Lower bounds from smaller clusters, for charges (+3, −2, −2, +3) of masses (10, 1.5, 1.5, 1) in a plane

Four point charges move in a continuous plane, with H = Σ pᵢ²/2mᵢ + Σᵢ<ⱼ qᵢqⱼ/rᵢⱼ and ħ = 1. Particles 1 to 4 have charges +3, −2, −2, +3 and masses 10, 1.5, 1.5, 1. E is the bottom of the spectrum, at zero total momentum, with identical particles symmetric in space. Labels such as 12 name groups of particles. Bound E by splitting H.

Bounds are rounded outwards (lower ones down, upper ones up), with each ν in the sums over pairs rounded down. Gaps, and percentages of them, come from the printed numbers.

If H is split into pieces, E is at least the sum of their ground energies. An attraction −g/r with kinetic energy νk²/2, where the momentum k is conjugate to the separation, has the ground energy −2g²/ν. An isolated pair has ν = 1/mᵢ + 1/mⱼ:
attracting pairs | g | ν | energy alone
12, 13 | 6 | 23/30 | −93.91
24, 34 | 6 | 5/3 | −43.2

Drop the repulsions (14, 23) and divide each particle's kinetic energy equally among its attractions. Rounded down, the pairs get ν₁₂ = ν₁₃ = 0.3833; ν₂₄ = ν₃₄ = 5/6, so E ≥ −2[2 × 36/0.3833 + 2 × 36/(5/6)] ≥ −548.49. Better, particle 1 gives 0.5 to 12 and 0.5 to 13; 2 gives 0.84 to 12 and 0.16 to 24; 3 gives 0.84 to 13 and 0.16 to 34; 4 gives 0.5 to 24 and 0.5 to 34. Then ν₁₂ = ν₁₃ = 0.61; ν₂₄ = ν₃₄ = 0.6066, and E ≥ −2[2 × 36/0.61 + 2 × 36/0.6066] ≥ −473.46.

At zero total momentum p₁ can be eliminated, and any combination Σcₙpₙ with cⱼ − cᵢ = 1 (and c₁ = 0) is conjugate to the separation of i and j. A semidefinite program picks
k₁₂ = p₂ + 0.118p₃ + 0.329p₄, ν₁₂ = 0.658
k₁₃ = 0.118p₂ + p₃ + 0.329p₄, ν₁₃ = 0.658
k₂₄ = −0.302p₂ + 0.095p₃ + 0.698p₄, ν₂₄ = 0.981
k₃₄ = 0.095p₂ − 0.302p₃ + 0.698p₄, ν₃₄ = 0.981
To three decimals, Σνk² is 0.765p₂² + 0.765p₃² + 1.098p₄² + 0.198p₂·p₃ + 0.201p₂·p₄ + 0.201p₃·p₄, and twice the kinetic energy is 0.767p₂² + 0.767p₃² + 1.1p₄² + 0.2p₂·p₃ + 0.2p₂·p₄ + 0.2p₃·p₄. Unrounded, the latter minus the former is positive semidefinite. So E ≥ −2[2 × 36/0.658 + 2 × 36/0.981] ≥ −365.64.

A triple can also keep part of a repulsion. Each takes a positive part of the kinetic form, which fixes its three ν (rounded here, with their shares of the isolated values; the rest of each is spent in triples that lack that pair). Its energy is at least inf (hφ)/φ for its Hamiltonian h and any φ > 0 (Barta). Here log φ is a polynomial of 255 terms in compactified distances, and Bernstein expansions verify the infimum. With optimized shares:
123: potential −3.18/r₁₂ − 3.18/r₁₃ + 3.92/r₂₃, with ν₁₂ = 0.3595 (47%), ν₁₃ = 0.3595 (47%), ν₂₃ = 0.3058 (23%). Its pair 12 alone would have −56.26, and the triple is above −57.419.
124 (and likewise 134): potential −2.82/r₁₂ − 5.94/r₂₄ + 4.5/r₁₄, with ν₁₂ = 0.3924 (51%), ν₂₄ = 1.3026 (78%), ν₁₄ = 0.4120 (37%). Its pair 24 alone would have −54.17, and the triple is above −55.095.
234: potential −0.06/r₂₄ − 0.06/r₃₄ + 0.08/r₂₃, with ν₂₄ = 0.01509 (0.91%), ν₃₄ = 0.01509 (0.91%), ν₂₃ = 0.00048 (0.036%). Its pair 24 alone would have −0.477, and the triple is above −0.514.
So E ≥ −57.419 − 2 × 55.095 − 0.514 ≥ −168.13.

From above, 200 correlated Gaussians give E ≤ −148.53, in ball arithmetic. Relative to that energy:
pieces | E ≥ | gap | seconds
pairs, equal shares | −548.49 | 269% | –
pairs, tuned shares | −473.46 | 219% | –
pairs, mixed momenta | −365.64 | 146% | 0.02
triples | −168.13 | 13% | 100
Thus −168.13 ≤ E ≤ −148.53, from the row for triples. Triples close 91% of the gap that pairs leave.

The rest is uncertified. The triples' own trial energies add up to −165.43, so up to about 14% of their gap comes from bounding them, and the rest from the splitting. With the repulsions dropped, the best triples would give about −351. In the Gaussian state the repulsion is 65.3 (14) and 46.8 (23), or 52% of the pairs' gap of 217.11. Each triple's mean in that state exceeds its bound. The last column is the loss, relative to |E|, of the best splitting without that triple and its copies.
triple | mean | excess, over all copies | loss without it
123 | −50.336 | 7.083 | 22%
124 (×2) | −49.128 | 11.934 | 75%
234 | 0.054 | 0.568 | under 0.5%

The relaxations' optimal ⟨1/r⟩, beside the Gaussian state's:
pairs | coupling | pairs' optimum | triples' optimum | Gaussians
12, 13 | −6 | 36.5 | 22 | 23.9
14 | +9 | dropped | 6.8 | 7.25
23 | +4 | dropped | 7.4 | 11.7
24, 34 | −6 | 24.5 | 13 | 10.2